Bounds on the magnetization curve of the spin-1 Heisenberg antiferromagnet on the bilayer martini lattice, J = (1/2, 1, 1, 1)

Spins 1 sit on the infinite bilayer martini lattice. Its 2D cell has eight sites (A1 to A6, B1, B2), and B1(0,−1) is B1 shifted by (0,−1) cells. Each cell's 16 bonds form four symmetry classes:
class 1, J₁ = 1/2: A1–A2, A1–A4, A2–A4, A3–A5, A3–A6, A5–A6 (in a layer, making triangles)
class 2, J₂ = 1: A1–B1(0,−1), A2–B1(−1,0), A3–B2(−1,0), A4–B1, A5–B2, A6–B2(0,−1) (in a layer, making three-arm stars)
class 3, J₃ = 1: A1–A6, A2–A3, A4–A5 (rungs, making dimers)
class 4, J₄ = 1: B1–B2 (rungs, making dimers)
H = Σ J Sᵢ·Sⱼ − h Σ Sᶻᵢ counts each bond once, with ħ = 1. Bound the ground-state energy per site e at every h ≥ 0, and the field h* at which all spins become polarized.

Decimal bounds and ranges are rounded outwards (lower ends down, upper ends up). Gaps and the trial energy's size come from the rounded bounds.

Let c₁, c₂, c₃, c₄ be the mean of ⟨S·S⟩ over each class, and m that of ⟨Sᶻ⟩, which by site letter is m = (3/4)m(A) + (1/4)m(B). Then e = (3/8)c₁ + (3/4)c₂ + (3/8)c₃ + (1/8)c₄ − hm. A piece with total spin T has Tᶻ ≤ T, so any rising line under its levels, plotted against T, is an operator inequality in Tᶻ. Averaged over the piece's symmetry copies, it holds for these means in any state. S₁, S₂, … are a piece's spins as listed, and a sum of spins shares its letter with its quantum number.

The bond A1–A2 has levels −2, −1, 1 at T = 0, 1, 2, so c₁ ≥ max[−2, 2m(A) − 2, 4m(A) − 3].
The bond A1–B1(0,−1) likewise gives c₂ ≥ max[−2, m(A) + m(B) − 2, 2m(A) + 2m(B) − 3].
The bond A1–A6 likewise gives c₃ ≥ max[−2, 2m(A) − 2, 4m(A) − 3].
The bond B1–B2 likewise gives c₄ ≥ max[−2, 2m(B) − 2, 4m(B) − 3].
(a) On the three-arm star {B1, A4, A1(0,1), A2(1,0)}, K = S₂+S₃+S₄ and T = S₁+K give S₁·K = (1/2)T(T+1) − (1/2)K(K+1) − 1. Its lowest level for each T is −2, −3, −4, −1, 3 at T = 0, 1, 2, 3, 4, and Tᶻ averages to 3m(A) + m(B). So
  3c₂ ≥ max[−4, 9m(A) + 3m(B) − 10, 12m(A) + 4m(B) − 13].
(b) On the triangle {A1, A2, A4}, T = S₁+S₂+S₃ gives S₁·S₂ + S₁·S₃ + S₂·S₃ = (1/2)T(T+1) − 3. Its lowest level for each T is −3, −2, 0, 3 at T = 0, 1, 2, 3, and Tᶻ averages to 3m(A). So
  3c₁ ≥ max[−3, 3m(A) − 3, 6m(A) − 4, 9m(A) − 6].
(c) On the square {A1, B2(0,−1), A6, B1(0,−1)} (opposite corners first), K = S₁+S₂, L = S₃+S₄ and T = K+L give K·L = (1/2)T(T+1) − (1/2)L(L+1) − (1/2)K(K+1). Its lowest level for each T is −6, −5, −3, 0, 4 at T = 0, 1, 2, 3, 4, and Tᶻ averages to 2m(A) + 2m(B). So
  2c₂ + c₃ + c₄ ≥ max[−6, 2m(A) + 2m(B) − 6, 4m(A) + 4m(B) − 7, 6m(A) + 6m(B) − 9, 8m(A) + 8m(B) − 12].
(d) On the 5-site piece {A1, A6, B1(0,−1), A2, A4}, K = S₄+S₅, L = S₂+S₃+K and T = S₁+L give 2S₁·L + S₄·S₅ = T(T+1) − L(L+1) + (1/2)K(K+1) − 4. Its lowest level for each T is −6, −8, −9, −9, −1, 9 at T = 0, 1, 2, 3, 4, 5, and Tᶻ averages to 4m(A) + m(B). So
  5c₁ + 2c₂ + 2c₃ ≥ max[−9, 32m(A) + 8m(B) − 33, 40m(A) + 10m(B) − 41].

Minimizing e under these, with c₁ ≤ 1, c₂ ≤ 1, c₃ ≤ 1, c₄ ≤ 1, |m(A)| ≤ 1 and |m(B)| ≤ 1, gives a broken line:
h | optimal c₁, c₂, c₃, c₄ | optimal m(A), m(B) | e ≥
0 to 2/5 | −7/15, −4/3, −2, −4/3 | 0, 0 | −251/120
2/5 to 1 | −19/27, −4/3, −38/27, −52/27 | 8/27, −8/27 | −439/216 − (4/27)h
1 to 7/4 | −19/27, −4/3, −38/27, −25/27 | 8/27, 11/54 | −103/54 − (59/216)h
7/4 to 2 | −2/3, −4/3, −4/3, −1 | 1/3, 1/6 | −15/8 − (7/24)h
2 to 5/2 | −2/3, −4/3, −4/3, −1/3 | 1/3, 1/3 | −43/24 − (1/3)h
5/2 to 7/2 | −1/3, −4/3, −1, −2/3 | 1/2, 1/6 | −19/12 − (5/12)h
7/2 to 4 | 0, −4/3, −1/3, −4/3 | 2/3, 0 | −31/24 − (1/2)h
4 to 45/8 | 0, −1, −1/3, −2/3 | 2/3, 1/3 | −23/24 − (7/12)h
45/8 to 73/12 | 1/2, −1/3, 1/3, −2/3 | 5/6, 1/2 | −1/48 − (3/4)h
73/12 to 27/4 | 5/8, 0, 1/2, −1/2 | 7/8, 5/8 | 23/64 − (13/16)h
above 27/4 | 1, 1, 1, 1 | 1, 1 | 13/8 − h
As e is concave in h, and its slope is at least −1, only the corners need proof, each by a positive combination of the inequalities. For example:
  h = 0: e = (1/10)c₃ + (7/20)c₂ + (1/8)(2c₂ + c₃ + c₄) + (3/40)(5c₁ + 2c₂ + 2c₃) ≥ −1/5 − 7/15 − 3/4 − 27/40 = −251/120
  h = 5/2: e = (1/8)(c₂ − m(A) − m(B)) + (1/4)(c₃ − 2m(A)) + (3/8)c₂ + (3/8)(c₁ − 2m(A)) + (1/8)(2c₂ + c₃ + c₄ − 4m(A) − 4m(B)) ≥ −1/4 − 1/2 − 1/2 − 1/2 − 7/8 = −21/8
  h = 27/4: e = (9/32)(c₂ − 2m(A) − 2m(B)) + (3/8)(c₃ − 4m(A)) + (1/8)(c₄ − 4m(B)) + (5/32)(3c₂ − 12m(A) − 4m(B)) + (3/8)(c₁ − 3m(A)) ≥ −27/32 − 9/8 − 3/8 − 65/32 − 3/4 = −41/8

Trial states give upper bounds. In the cone state the spins have azimuth 0° at A1, 120° at A2, 300° at A3, 240° at A4, 60° at A5, 180° at A6, 60° at B1, 240° at B2, advancing by 120° and 240° per cell along the axes, and one polar angle θ. So e ≤ −(23/16) sin²θ + (13/8) cos²θ − h cos θ, which is least at cos θ = (8/49)h, up to 1.
State 1 has all spins up: c₁ = 1, c₂ = 1, c₃ = 1, c₄ = 1 and m = 1, so e ≤ 13/8 − h.

The pieces are added one at a time below. Gaps are relative to 1.437, the size of the trial energy at h = 0. The last column is what the inequalities allow once e is at most the trial energy, before that is rounded.
h | e ≥ from bonds | with (a) | with (b) | with (c) | with (d) | e ≤ | gap | m over its saturated value
0 | −3.250 | −2.750 | −2.375 | −2.292 | −2.092 | −1.437 (cone) | 46% | ≤ 0.46
1 | −3.250 | −2.750 | −2.375 | −2.292 | −2.181 | −1.519 (cone) | 46% | ≤ 0.59
2 | −3.250 | −2.875 | −2.584 | −2.459 | −2.459 | −1.764 (cone) | 48% | ≤ 0.69
3 | −3.250 | −3.209 | −2.959 | −2.834 | −2.834 | −2.172 (cone) | 46% | 0.03 to 0.79
4 | −3.625 | −3.625 | −3.375 | −3.292 | −3.292 | −2.743 (cone) | 38% | 0.18 to 0.87
5 | −4.125 | −4.125 | −3.959 | −3.875 | −3.875 | −3.478 (cone) | 28% | 0.34 to 0.95
6 | −4.750 | −4.667 | −4.563 | −4.521 | −4.521 | −4.376 (cone) | 10% | 0.54 to 1.00

Above h = 27/4 the lower bound equals the polarized state's energy, so h* ≤ 27/4. The cone is lower than that state up to h = 49/8. Small tilts εu, with u = 3, −4, 4, 3, −3, −3, −7, 7 on A1, A2, A3, A4, A5, A6, B1, B2 and reversed with each step along the first axis, do better. As Σ(uᵢ − uⱼ)² is 196, 642, 136 and 196 by class, they change a cell's energy by ε²/2 times hΣSᵢuᵢ² − ΣJSᵢSⱼ(uᵢ − uⱼ)² = 166h − 1072, which is negative for h < 536/83. So 6.457 ≤ h* ≤ 6.750.